Is there a gap in a qutrit chain with the moves 01 ↔ 10 and 02 ↔ 11?

Each site of an infinite chain has the states |0⟩, |1⟩, |2⟩, and H = Σhᵢ, where hᵢ acts on 2 consecutive sites as P₁ + P₂ + P₃, with orthogonal projectors on
P₁: 2|01⟩ + |10⟩
P₂: 2|02⟩ − 3|11⟩
P₃: the span of |12⟩, |21⟩
Bound Δ, the infimum of the positive spectrum over all finite defects and domain walls between zero-energy states.

All bounds are rounded outwards (lower ones down, upper ones up). The percentage width comes from the printed bounds.

The moves conserve the count N(1) + 2N(2). Up to period 3, the repeating patterns on which no term acts are 0 and 2.

Upper bounds. H maps a finite defect in such patterns only to other shapes and positions of it, and any positive level among these is at least Δ (z is the Bloch phase per step, tried at ±1). A search of hundreds of defects for low levels gave these examples:
- …222 120 222… and …222 1211 222… form a closed class, which stays in place. On it 13H = [[30,−6], [−6,61]]. Here the lowest level is (91 − √1105)/26 ≤ 2.222.
- …222 0 222… and …222 11 222… form a closed class, which stays in place. On it 13H = [[4,−6], [−6,35]]. Here the lowest level is (39 − √1105)/26 ≤ 0.2215.
- …000 1 000… only hops, in steps of 1. On it 5H = 5 + 2z + 2z⁻¹. At z = −1 this is 1/5.
- …000 2 000… reaches more than 1000 shapes. Keeping 3, 10, 40, 200, 1000 of them, always adding the narrowest neighbour (widths up to 3, 10, 40, 200, 1000), and minimizing ⟨H²⟩/⟨H⟩, which ignores zero modes, gives Δ ≤ 0.168, 0.1189, 0.1188, 0.1188, 0.1188, the last at z = 1.

On 3 sites, h₁+h₂ splits the strings on which it acts into connected classes:
001 010 100: [[4,2,0], [2,5,2], [0,2,1]]/5, eigenvalues 0, 3/5, 7/5
002 011 020 101 110: [[20,−30,0,0,0], [−30,97,0,26,0], [0,0,20,0,−30], [0,26,0,65,26], [0,0,−30,26,58]]/65, characteristic polynomial x(4225x⁴ − 16900x³ + 21749x² − 9698x + 948), eigenvalues 0, 0.134, 0.680, 1.32, 1.87
012 021 102 111: [[117,0,26,0], [0,85,0,−30], [26,0,33,−30], [0,−30,−30,90]]/65, characteristic polynomial (x − 1)(x − 2)(845x² − 1690x + 297), eigenvalues (65 − 2√685)/65, 1, (65 + 2√685)/65, 2
022 112 (and 1 more with this spectrum): [[4,−6], [−6,22]]/13, characteristic polynomial 13x² − 26x + 4, eigenvalues (13 − 3√13)/13, (13 + 3√13)/13
120 (and 2 more with this spectrum): 1
121 (and 1 more with this spectrum): 2
201 210: [[4,2], [2,6]]/5, characteristic polynomial 5x² − 10x + 4, eigenvalues (5 − √5)/5, (5 + √5)/5

Lower bounds. Let εₘ be the least nonzero level of m consecutive terms with open ends. Terms more than 1 apart commute, so their products are ≥ 0, and ‖h‖ ≤ 1. Squaring the block and adding its translates, as Knabe did, then gives Δ ≥ (mεₘ − 1)/(m − 1), which no length below makes positive. Gosset and Mozgunov's weights j(m + 1 − j) on the terms give (28/27)(ε₆ − 3/28) at m = 6. More flexibly, a semidefinite program makes Σᵢⱼhᵢhⱼ/(m − |i − j|) − γΣhᵢ/m + Y⊗1 − 1⊗Y ≥ 0 on the block, where Y acts on the excited states of m − 1 terms, within each class of strings that they connect. Over all translates Y cancels and only distant products are missing, so H² ≥ γH and Δ ≥ γ.
m | largest matrix | εₘ ≥ | in the class of | Gosset–Mozgunov | unknowns in Y | γ | seconds
2 | 5 | 0.1339 | 002 | none | 4 | fails (≈ −0.59) | 0.02
3 | 12 | 0.1234 | 0002 | none | 37 | 0.0349 | 0.1
4 | 30 | 0.1197 | 00002 | none | 240 | 0.0956 | 0.3
5 | 76 | 0.1183 | 000002 | none | 1534 | 0.1096 | 2
6 | 196 | 0.1178 | 0000002 | 0.0110 | – | not run | 0.2

What mattered at m = 5. Each version of that inequality is limited by a worst block state (uncertified), whose products at distance 0, 1, … add up to about the best γ, in units of its energy. With Y = 0 it has 17, 34, 27, 16, 6% of its energy on successive terms, whereas Y forces equal shares.
version | % of its energy in the leading parts of h | products by distance | γ
Y = 0 | P₁: 70, P₂: 30 | 1.000, −1.102, ≈0, ≈0, ≈0 | none
no products beyond distance 1 | P₂: 50, P₃: 50 | 1.000, −1.177 | none
full | P₁: 71, P₂: 29 | 1.000, −0.895, 0.002, 0.001, 0.001 | 0.1096

So 0.1096 ≤ Δ ≤ 0.1188, a width of 7.7% of the upper bound.